Lower bounds from smaller clusters, for charges (+3, −2, −2, +3) of masses (10, 3, 1.5, 1) in a plane

Four point charges move in a continuous plane, with H = Σ pᵢ²/2mᵢ + Σᵢ<ⱼ qᵢqⱼ/rᵢⱼ and ħ = 1. Particles 1 to 4 have charges +3, −2, −2, +3 and masses 10, 3, 1.5, 1. E is the bottom of the spectrum, at zero total momentum. Labels such as 12 name groups of particles. Bound E by splitting H.

Bounds are rounded outwards (lower ones down, upper ones up). Gaps, and percentages of them, come from the printed numbers.

If H is split into pieces, E is at least the sum of their ground energies. An attraction −g/r with kinetic energy νk²/2, where the momentum k is conjugate to the separation, has the ground energy −2g²/ν. An isolated pair has ν = 1/mᵢ + 1/mⱼ:
attracting pairs | g | ν | energy alone
12 | 6 | 13/30 | −166.2
13 | 6 | 23/30 | −93.91
24 | 6 | 4/3 | −54
34 | 6 | 5/3 | −43.2

Drop the repulsions (14, 23) and divide each particle's kinetic energy equally among its attractions. Rounded down, the pairs get ν₁₂ = 0.2166; ν₁₃ = 0.3833; ν₂₄ = 2/3; ν₃₄ = 5/6, so E ≥ −2[36/0.2166 + 36/0.3833 + 36/(2/3) + 36/(5/6)] ≥ −714.66. Better, particle 1 gives all to 12; 2 gives all to 12; 3 gives 0.83 to 13 and 0.17 to 34; 4 gives 0.56 to 24 and 0.44 to 34. Then ν₁₂ = 13/30; ν₁₃ = ν₃₄ = 0.5533; ν₂₄ = 0.56, and E ≥ −2[36/(13/30) + 2 × 36/0.5533 + 36/0.56] ≥ −554.99.

At zero total momentum p₁ can be eliminated, and any combination Σcₙpₙ with cⱼ − cᵢ = 1 (and c₁ = 0) is conjugate to the separation of i and j. A semidefinite program picks
k₁₂ = p₂ + 0.191p₃ + 0.4p₄, ν₁₂ = 0.409
k₁₃ = 0.08p₂ + p₃ + 0.293p₄, ν₁₃ = 0.63
k₂₄ = −0.148p₂ + 0.125p₃ + 0.852p₄, ν₂₄ = 0.822
k₃₄ = 0.043p₂ − 0.347p₃ + 0.653p₄, ν₃₄ = 0.898
To three decimals, Σνk² is 0.433p₂² + 0.766p₃² + 1.099p₄² + 0.2p₂·p₃ + 0.2p₂·p₄ + 0.2p₃·p₄, and twice the kinetic energy is 0.433p₂² + 0.767p₃² + 1.1p₄² + 0.2p₂·p₃ + 0.2p₂·p₄ + 0.2p₃·p₄. Unrounded, the latter minus the former is positive semidefinite. So E ≥ −2[36/0.409 + 36/0.63 + 36/0.822 + 36/0.898] ≥ −458.10.

A triple can also keep part of a repulsion. Each takes a positive part of the kinetic form, which fixes its three ν (rounded here, with their shares of the isolated values; the rest of each is spent in triples that lack that pair). Its energy is at least inf (hφ)/φ for its Hamiltonian h and any φ > 0 (Barta). Here log φ is a polynomial of 255 terms in compactified distances, and Bernstein expansions verify the infimum. With optimized shares:
123: potential −2.82/r₁₂ − 3.84/r₁₃ + 4/r₂₃, with ν₁₂ = 0.1975 (46%), ν₁₃ = 0.3711 (48%), ν₂₃ = 0.2744 (27%). Its pair 12 alone would have −80.53, and the triple is above −83.451.
124: potential −3.18/r₁₂ − 6/r₂₄ + 5.94/r₁₄, with ν₁₂ = 0.2348 (54%), ν₂₄ = 0.8118 (61%), ν₁₄ = 0.3676 (33%). Its pair 24 alone would have −88.69, and the triple is above −90.086.
134: potential −2.16/r₁₃ − 6/r₃₄ + 3.06/r₁₄, with ν₁₃ = 0.3690 (48%), ν₃₄ = 1.4203 (85%), ν₁₄ = 0.4734 (43%). Its pair 34 alone would have −50.69, and the triple is above −51.604.
No attraction goes to 234. So E ≥ −83.451 − 90.086 − 51.604 ≥ −225.15.

From above, the separately calculated fragments 12 + 34 give E ≤ −209.35, which 200 correlated Gaussians don't improve. Relative to that energy:
pieces | E ≥ | gap | seconds
pairs, equal shares | −714.66 | 241% | –
pairs, tuned shares | −554.99 | 165% | –
pairs, mixed momenta | −458.10 | 119% | 0.06
triples | −225.15 | 7.5% | 250
Thus −225.15 ≤ E ≤ −209.35, from the row for triples. Triples close 94% of the gap that pairs leave.

The rest is uncertified. The triples' own trial energies add up to −221.66, so up to about 22% of their gap comes from bounding them, and the rest from the splitting. With the repulsions dropped, the best triples would give about −443. The last column is the loss, relative to |E|, of the best splitting without that triple and its copies.
triple | loss without it
123 | 24%
124 | 27%
134 | 15%